Band minimum with Rashba spin–orbit coupling, in a square lattice with plane group p4

A spin-½ particle in the infinite plane has H = p² + 0.3 p₁σy − 0.3 p₂σx + V, where p₁ and p₂ are the components of −i∇ along ∇x and across it (on the side of ∇y), and

V = −2 C₁ − 1.5 C₂
C₁ = cos(2x − y) + cos(x + 2y)
C₂ = cos 3x + cos 3y

Lengths are in units of a/2π and energies of (2πħ/a)²/2m, for a square of side a. Reciprocal vectors G = (h, j) have integer entries, and |G|² = h² + j². Bound its least energy E₁ over all Bloch vectors.

Bounds are rounded outwards (lower ones down, upper ones up), and squared distances are rounded up. Percentages come from the printed numbers.

Term by term, V ≥ v = −(2×2 + 1.5×2) = −7. First bound E₀, the least energy of p² + V, whose eigenfunction is positive and so fully symmetric.

function | t = p² | mean square
f₁ = 1 | 0 | 1
f₂ = cos x cos y | 2 | 1/4
f₃ = cos(2x − y) + cos(x + 2y) | 5 | 1
f₄ = cos 2x cos 2y | 8 | 1/4
f₅ = cos 3x + cos 3y | 9 | 1
f₆ = cos(3x + y) + cos(x − 3y) | 10 | 1
f₇ = cos(4x + 2y) + cos(2x − 4y) | 20 | 1
f₈ = cos(4x − 2y) + cos(2x + 4y) | 20 | 1
f₉ = cos(5x − y) + cos(x + 5y) | 26 | 1

C₁f₁ = f₃
C₂f₁ = f₅
Vf₁ = −2 f₃ − 1.5 f₅
C₁f₃ = f₁ + f₆ + (1/2) f₈
C₂f₃ = f₂ + f₄ + (1/2) f₇ + (1/2) f₉
Vf₃ = −2 f₁ − 1.5 f₂ − 1.5 f₄ − 2 f₆ − 0.75 f₇ − f₈ − 0.75 f₉

Orthogonal to f₁ and f₃, p² + V ≥ t + v ≥ 1 − 7 = −6. So E = −6.001 is a lower bound if the Schur complement of p² + V − E on f₁ and f₃ is nonnegative. Each other function lowers that by at most the product of its couplings over t + v − E, which leaves [[a, b], [b, c]], with
a = 6.001 − 2.25/8.001 ≥ 5.7197
c = 11.001 − 0.5625/1.001 − 0.5625/7.001 − 4/9.001 − 1.5625/19.001 − 0.5625/25.001 ≥ 9.8095
b = −2
As a > 0 and ac ≥ b², E₀ ≥ −6.001. From above, f₁ + u f₃ has energy (−4 u + 5 u²)/(1 + u²), and u = 0.35 gives E₀ ≤ −0.701. More functions give −1.28290 ≤ E₀ ≤ −1.28289.

Without V the least energy is min [p² − 0.3 |p|] = −0.0225, so E₁ ≥ −7.0225. Multiplying the minimizing spinor plane wave by that eigenfunction gives E₁ ≤ E₀ − 0.0225 ≤ −1.3053. Completing squares, H = (p₁ + 0.15σy)² + (p₂ − 0.15σx)² − 0.045 + V. A gauge field, even a matrix one, can't bring the kinetic energy below that of the spinor's modulus, so this diamagnetic inequality gives E₁ ≥ E₀ − 0.045 ≥ −1.3279. Or give a share s of p² to the spin terms and the rest to V, and add the two parts' least energies. These rows include the best of s = 0.1, 0.2, …, 0.9:

s | spin part ≥ | lattice part ≥ | E₁ ≥
0.1 | −0.2250 | −1.4879 | −1.7129
0.3 | −0.0750 | −2.0002 | −2.0752

V's symmetries, with the spin turned to match, and time reversal leave 1/4 of the zone, a triangle with corners Γ = (0, 0), M = (1/2, 1/2) and M′ = (1/2, −1/2). Keep 354 spinor waves, and use H ≥ p² − 0.3 |p| − 7 on the rest, with |p| ≥ |G| − max |k|, in a Schur complement at energy 0.5, to get a lower matrix. Cut the domain into cells, and let μ be the lower matrix's least eigenvalue at k, which is at most the lowest band there. For any point c, μ − |k − c|² is concave in k, so its least value at the corners bounds the whole cell. With rounded entries, eight triangles give E₁ ≥ −1.3525:

corners | μ there | c | squared distance to c | least difference
Γ, (1/4, 0), (1/4, −1/4) | −1.3212, −1.3228, −1.3195 | (0.13, −0.12) | 0.0313, 0.0288, 0.0313 | −1.3525
Γ, (1/4, 1/4), (1/4, 0) | −1.3212, −1.3195, −1.3228 | (0.13, 0.12) | 0.0313, 0.0313, 0.0288 | −1.3525
(1/4, −1/4), (1/2, −1/4), M′ | −1.3195, −1.3120, −1.3044 | (0.36, −0.36) | 0.0242, 0.0317, 0.0392 | −1.3437
(1/4, −1/4), (1/2, 0), (1/2, −1/4) | −1.3195, −1.3118, −1.3120 | (0.37, −0.13) | 0.0288, 0.0338, 0.0313 | −1.3483
(1/4, 0), (1/4, 1/4), (1/2, 0) | −1.3228, −1.3195, −1.3118 | (0.35, 0.12) | 0.0244, 0.0269, 0.0369 | −1.3487
(1/4, 0), (1/2, 0), (1/4, −1/4) | −1.3228, −1.3118, −1.3195 | (0.35, −0.12) | 0.0244, 0.0369, 0.0269 | −1.3487
(1/4, 1/4), (1/2, 1/4), (1/2, 0) | −1.3195, −1.3120, −1.3118 | (0.37, 0.13) | 0.0288, 0.0313, 0.0338 | −1.3483
(1/4, 1/4), M, (1/2, 1/4) | −1.3195, −1.3044, −1.3120 | (0.36, 0.36) | 0.0242, 0.0392, 0.0317 | −1.3437

Ritz's value at (7/64, −7/64), found by the bisection below, gives E₁ ≤ −1.324319. The slack is the distance to the best upper bound, as a share of E₀ − E₁ ≈ 0.0414. Now bisect the worst cell repeatedly, each half keeping its parent's bound if that is better. Here the corner values and distances aren't rounded.

method | E₁ ≥ | slack | time
diamagnetic | −1.3279 | 8.6% | –
sharing, s = 0.1 | −1.7129 | 939% | –
one triangle | −1.5547 | 556% | 0.2 s
eight triangles | −1.3517 | 66% | 1.9 s
30 triangles | −1.3314 | 17% | 7.0 s
120 triangles | −1.32477 | 1.1% | 27 s
500 triangles | −1.324347 | 0.068% | 120 s

So −1.324347 ≤ E₁ ≤ −1.324319. At Γ the band is at least −1.3212, so the minimum isn't there. The spin terms gain between 1.84 and 1.85 times what they do without V. At other couplings:

spin–orbit terms times | E₀ − E₁ | without V | a near-best k
0.5 | [0.0103, 0.0105] | 0.0056 | (0.06, 0.06)
1 | [0.0414, 0.0415] | 0.0225 | (0.11, −0.11)
1.5 | [0.0933, 0.0940] | 0.0506 | (0.19, −0.19)